Pairing of 20 active electrons in shells of a cubic grain: quasi-spin bounds

The model keeps six levels at ε = 0, 3, 6, 8, 9, 11 (in model units), with room for Ω = 1, 3, 3, 3, 1, 6 time-reversed pairs. All 20 electrons are paired (seniority 0). With p_j pairs in level j, and S₊ = Σ S_j₊ creating a pair in any state,
H = 6 p₂ + 12 p₃ + 16 p₄ + 18 p₅ + 22 p₆ − G S₊S₋, G = 1.
Bound the lowest energy E in this sector.

Bounds are rounded outwards (lower ones down, upper ones up), and the terms that go into them to the safe side. Gaps come from the printed numbers, unless stated otherwise.

The levels are quasi-spins 1/2, 3/2, 3/2, 3/2, 1/2, 3, with S_j₊S_j₋ = p_j(Ω_j − p_j + 1). The Fermi sea p = (1, 3, 3, 3, 0, 0) gives E ≤ 102 − 1·(1·1 + 3·1 + 3·1 + 3·1) = 92. The total quasi-spin is ≤ 17/2, so its Casimir gives S₊S₋ ≤ 10·8 = 80 and E ≥ 102 − 1·80 = 22. The state φ that attains 80 fills each level to 10/17, and has energy (10/17)·252 − 80 ≤ 68.3.

Schur complement. The state φ draws 10 of 17 places without replacement, so its energy variance is (10·7/16)·[4536/17 − (252/17)²] ≤ 206.01. Orthogonal to φ the quasi-spin is ≤ 15/2, so S₊S₋ ≤ 9·7 and H ≥ 102 − 1·63 = 39. With φ's energy rounded down, the lower root of (68.23 − E)(39 − E) = 206.01 gives E ≥ 33.1.

Cauchy–Schwarz. Here the hole ordering S₊S₋ = S₋S₊ + 3 does better. With weights w = 0.04, 0.16, 0.17, 0.17, 0.1, 0.36 of sum 1, S₋S₊ ≤ Σ S_j₋S_j₊/w_j, so H ≥ Σ f_j(p_j) − 3 with convex f_j:
f₁ = −(1/0.04)(p + 1)(1 − p), increments 25.0
f₂ = 6 p − (1/0.16)(p + 1)(3 − p), increments −0.3, 12.3, 24.8
f₃ = 12 p − (1/0.17)(p + 1)(3 − p), increments 6.1, 17.9, 29.6
f₄ = 16 p − (1/0.17)(p + 1)(3 − p), increments 10.1, 21.9, 33.6
f₅ = 18 p − (1/0.1)(p + 1)(1 − p), increments 28.0
f₆ = 22 p − (1/0.36)(p + 1)(6 − p), increments 10.9, 16.4, 22.0, 27.6, 33.1, 38.7
The 10 smallest increments end at 24.8 (next: 25.0) and give p = (0, 3, 2, 2, 0, 3), so E ≥ −25 + 18 + 6.35 + 14.35 − 10 + 32.66 − 3 ≥ 33.3.

Two-level pieces. Write H as a sum of five pieces, each with one step of the spectrum and a share of G, so that E is at least the sum of their minima. With q pairs above level k, a piece is tridiagonal in q, for two quasi-spins that Perron–Frobenius makes maximal.
k | piece | quasi-spins | q | lowest ≥
1 | 6 q − 0.01 S₊S₋ | 1/2, 8 | 9 to 10 | 53.26
2 | 6 q − 0.27 S₊S₋ | 2, 13/2 | 6 to 10 | 19.56
3 | 4 q − 0.28 S₊S₋ | 7/2, 5 | 3 to 10 | −2.27
4 | 2 q − 0.15 S₊S₋ | 5, 7/2 | 0 to 7 | −5.47
5 | 4 q − 0.29 S₊S₋ | 11/2, 3 | 0 to 6 | −12.44
Piece 1 has diagonal (53.27, 59.3) and off-diagonal −0.01·(√70). Shifted by −53.26, its pivots are 0.0100, 5.3 > 0.
Piece 2 has diagonal (21.96, 27.15, 33.42, 40.77, 49.2) and off-diagonal −0.27·(14, √288, √270, √160). Shifted by −19.56, its pivots are 2.40, 1.64, 1.03, 2.11, 24 > 0.
Piece 5 has diagonal (−5.8, −5.57, −4.18, −1.63, 2.08, 6.95, 12.98) and off-diagonal −0.29·(√120, √270, √384, √420, √360, √210). Shifted by 12.44, its pivots are 6.64, 5.35, 4.02, 2.77, 1.76, 2.19, 17 > 0.
Summing all five, E ≥ 52.64.

Barta. No off-diagonal element of H is positive, so E is at least the least local energy Hψ/ψ of any ψ > 0. With the amplitude Π x_j^p_j on each placement of the 10 pairs, Hψ/ψ = Σ 2ε_j p_j − G[10 + (Σ p_j/x_j)(Σ (Ω_j − p_j) x_j)]. For x = 1, 0.793, 0.616, 0.518, 0.443, 0.34, the five lowest of the 211 fillings p and the highest are
(1, 3, 3, 3, 0, 0): 102 − 1·(10 + 15.445·2.483) ≥ 53.65
(1, 3, 3, 2, 1, 0): 104 − 1·(10 + 15.772·2.558) ≥ 53.65
(0, 0, 0, 3, 1, 6): 198 − 1·(10 + 25.696·5.227) ≥ 53.68
(1, 2, 0, 0, 1, 6): 162 − 1·(10 + 23.427·4.195) ≥ 53.72
(0, 3, 0, 0, 1, 6): 168 − 1·(10 + 23.688·4.402) ≥ 53.72
(0, 1, 3, 3, 1, 2): 152 − 1·(10 + 20.063·3.946) ≥ 62.83
So E ≥ 53.65.

The projected BCS state (S₁₊ + 0.77 S₂₊ + 0.56 S₃₊ + 0.44 S₄₊ + 0.39 S₅₊ + 0.3 S₆₊)¹⁰|0⟩/10! has a squared norm of about 0.0132, the t¹⁰ coefficient of (1 + t) (1 + 0.5929 t)³ (1 + 0.3136 t)³ (1 + 0.1936 t)³ (1 + 0.1521 t) (1 + 0.09 t)⁶. It has ⟨p⟩ ≈ 0.887, 2.46, 2.10, 1.75, 0.519, 2.28 and, from unrounded values, Σ 2ε_j⟨p_j⟩ ≤ 127.519 and ⟨S₊S₋⟩ ≥ 70.357, so E ≤ 127.519 − 1·70.357 ≤ 57.162. Barta's least and greatest local energies Hψ/ψ for a converged ψ > 0 (211 components, 20 ms) give 57.146 ≤ E ≤ 57.147, with ⟨p⟩ ≈ 0.888, 2.47, 2.11, 1.75, 0.514, 2.27. That upper bound is a gain of 34.853 on the sea, of which this projected state misses 0.043%.

The column G = 1 gives the gap from each lower bound above to 57.147, as a share of that gain. The other two use their own gains, and retuned, unrounded bounds.
method | G = 0.25 | G = 1 | G = 4 | time
Casimir | 1431% | 101% | 18% | <1 ms
Schur | 1447% | 69% | 1.8% | <1 ms
Cauchy–Schwarz | 166% | 68% | 47% | 0.1 s
two-level pieces | 226% | 13% | 0.78% | 0.1 s
Barta | 191% | 10% | 0.52% | 50 ms